Extended Bose–Hubbard model on the dimerized chain at fixed chemical potential: moment bootstrap

Each site of the infinite dimerized chain (odd and even bonds alternate) holds any number of bosons, n = b†b. A site has 1 odd bond and 1 even bond.
H = −Σ_odd (b_i†b_j + h.c.) − ½ Σ_even (b_i†b_j + h.c.) + 5 Σ_odd n_i n_j + (5/2) Σ_even n_i n_j + 4 Σ n_i(n_i − 1) − 4 Σ n_i.
Bound e, the lowest energy per site over all particle numbers.

Bounds and proved ranges are rounded outwards (lower ends down, upper ends up). Gaps come from the rounded bounds.

For a first lower bound, dropping (b_i − b_j)†(b_i − b_j) ≥ 0 and n_i n_j ≥ 0 from every bond leaves 4n(n − 1) − (11/2)n on each site. For n = 0, 1, 2, … this convex function starts 0, −11/2, −3, 15/2, so e ≥ −11/2.

Trial states give the upper bounds −1.9999 from a mean-field product with ⟨n⟩ = 0.00 to 1.00 and |⟨b⟩| = 0.00; −2.2269 from a product of clusters of 4 sites; −2.2363, −2.2660, −2.2666 and −2.2667 from matrix-product states of bond dimension 2, 4, 8 and 12.

The bootstrap works with the moments of a large periodic lattice's ground state, which stays a ground state when averaged over the space group, complex conjugation and the global phase. Let 1 be a neighbour of site 0 across an odd bond and 2 be a neighbour across an even bond, and average over the choices. Then
e = −4⟨n⟩ + 4⟨b†²b²⟩ − ⟨b₀†b₁⟩ − ½⟨b₀†b₂⟩ + (5/2)⟨n₀n₁⟩ + (5/4)⟨n₀n₂⟩.
Minimizing this under constraints that the ground state obeys gives a lower bound. For any operators O, the matrix ⟨O†O′⟩ is positive (positivity), and ⟨[H, O]⟩ = 0 (stationarity). As no O can lower the energy, the matrix G(O, O′) = ½⟨O†[H, O′] + O′†[H, O]⟩ is positive too (stability). For example,
G(b, b) = 4⟨n⟩ − 8⟨b†²b²⟩ + ⟨b₀†b₁⟩ + ½⟨b₀†b₂⟩ − 5⟨n₀n₁⟩ − (5/2)⟨n₀n₂⟩
G(b†, b†) = −4 + (39/2)⟨n⟩ + 8⟨b†²b²⟩ − ⟨b₀†b₁⟩ − ½⟨b₀†b₂⟩ + 5⟨n₀n₁⟩ + (5/2)⟨n₀n₂⟩
G(n, n) = ⟨b₀†b₁⟩ + ½⟨b₀†b₂⟩
G(b², b²) = −16⟨b†³b³⟩ + 2⟨b₀†²b₀b₁⟩ + ⟨b₀†²b₀b₂⟩ − 10⟨b₀†²b₁†b₀²b₁⟩ − 5⟨b₀†²b₂†b₀²b₂⟩
G(b†b², b†b²) = −4⟨b†²b²⟩ − 20⟨b†³b³⟩ − 8⟨b†⁴b⁴⟩ + 2⟨b₀†²b₀b₁⟩ + ⟨b₀†²b₀b₂⟩ − 5⟨b₀†²b₁†b₀²b₁⟩ − (5/2)⟨b₀†²b₂†b₀²b₂⟩ + ⟨b₀†³b₀²b₁⟩ + ½⟨b₀†³b₀²b₂⟩ − 5⟨b₀†³b₁†b₀³b₁⟩ − (5/2)⟨b₀†³b₂†b₀³b₂⟩
G(b†², b†²) = 126⟨n⟩ + 96⟨b†²b²⟩ + 16⟨b†³b³⟩ − 4⟨b₀†b₁⟩ − 2⟨b₀†b₂⟩ + 40⟨n₀n₁⟩ + 20⟨n₀n₂⟩ − 2⟨b₀†²b₀b₁⟩ − ⟨b₀†²b₀b₂⟩ + 10⟨b₀†²b₁†b₀²b₁⟩ + 5⟨b₀†²b₂†b₀²b₂⟩
G(b, b†b²) = −4⟨b†²b²⟩ − 8⟨b†³b³⟩ + ⟨b₀†²b₀b₁⟩ + ½⟨b₀†²b₀b₂⟩ − 5⟨b₀†²b₁†b₀²b₁⟩ − (5/2)⟨b₀†²b₂†b₀²b₂⟩

The first rung is positivity for the operators 1, b₀², b₀³, and b, b† and n on site 0 and its 2 neighbours. Later rungs add stationarity and stability, which grow with the moments in use, and these groups of operators with their adjoints (not counting any that the first rung has):
hops (16 operators): b_i†b_j, n_j on bonds with an end within two steps
far (24 operators): b within seven steps
two-step (6 operators): b_i†b_k for two-step paths that contain site 0
cubics (70 operators): b_i, n_i b_i, n_i b_j, b_i†b_j² on the hops' bonds
pairs (25 operators): b_i², b_i b_j there
quartics (37 operators): b_i†²b_i², b_i†²b_i b_j, n_i n_j there
integers: ⟨O†(n₀ − m)(n₀ − m − 1)O′⟩ is positive, for m = 0…3 and O of degree 2 or less
Each dual certificate is checked in interval arithmetic. Its residual is controlled by a priori bounds ⟨b†ᵏbᵏ⟩ ≤ 1.7, 1.2, 0.35, 0.18, … for k = 1, 2, …, which follow from G(bᵏ, bᵏ) ≥ 0.

Each row keeps the earlier constraints. Where there was a choice, the first column shows the gap that each candidate would leave, and the best was taken. Gaps to −2.2667 are relative to the size of the best trial state's hopping energy, which is 0.505.
gap if added | added | moments | largest matrix | e ≥ | gap | seconds (other candidates excluded)
– | first rung | 9 | 4 | −2.8521 | 116% | 0.02
– | stationarity and stability | 20 | 4 | −2.8521 | 116% | 0.02
hops 20%, far 116%, two-step 81%, cubics 39%, pairs 116%, quartics 116%, integers 116% | hops | 181 | 20 | −2.3652 | 20% | 0.09
far 19%, two-step 19%, cubics 13%, pairs 14%, quartics 16%, integers 18% | cubics | 345 | 38 | −2.3348 | 13% | 0.2
far 13%, two-step 12%, pairs 13%, quartics 8.6%, integers 5.1% | integers | 1545 | 38 | −2.2926 | 5.1% | 6
far 5.1%, two-step 4.2%, pairs 5.0%, quartics 2.5% | quartics | 1707 | 57 | −2.2793 | 2.5% | 5
far 2.5%, two-step 2.1%, pairs 2.4% | two-step | 1874 | 63 | −2.2774 | 2.1% | 8
far 2.1%, pairs 2.1% | pairs | 2046 | 63 | −2.2772 | 2.1% | 12
– | far | 2366 | 63 | −2.2772 | 2.1% | 16
The last rung has 200 stationarity equations. Its gap is 12% without stability, 9.7% without hops, 8.0% without integers, 3.8% without quartics, 3.5% without cubics, 2.4% without two-step, 2.3% without stationarity and still 2.1% without pairs or without far.

Some optimal moments of the first and last rungs follow. They are uncertified, and quantities at an optimum use their unrounded values. Extremizing a moment on the last rung, with the energy held below the best trial state's, proves a range for it. A dash marks a first-rung moment that isn't in e, or a range that wasn't calculated.
moment | first rung | last rung | proved range
⟨n⟩ | 0.617 | 0.501 | 0.494 to 0.522
⟨b†²b²⟩ | 0.0000 | 0.0044 | 0.0027 to 0.0127
⟨b₀†b₁⟩ | 0.617 | 0.438 | 0.400 to 0.469
⟨b₀†b₂⟩ | 0.617 | 0.133 | –
⟨n₀n₁⟩ | 0.144 | 0.010 | –
⟨b†³b³⟩ | – | 0.000001 | –
The density is strictly between 0 and 1, which excludes a Mott insulator of integer filling. In all, −2.2772 ≤ e ≤ −2.2667.

With stationarity, stability, hops, cubics and integers added, at other chemical potentials:
coefficient of Σ n | e ≥ | trial state's e | ⟨n⟩
0 | −0.400 | −0.371 | 0.27 to 0.43
−2 | −1.286 | −1.266 | 0.468 to 0.510
−6 | −3.50 | −3.37 | 0.54 to 0.84
−8 | −5.09 | −4.91 | 0.70 to 1.00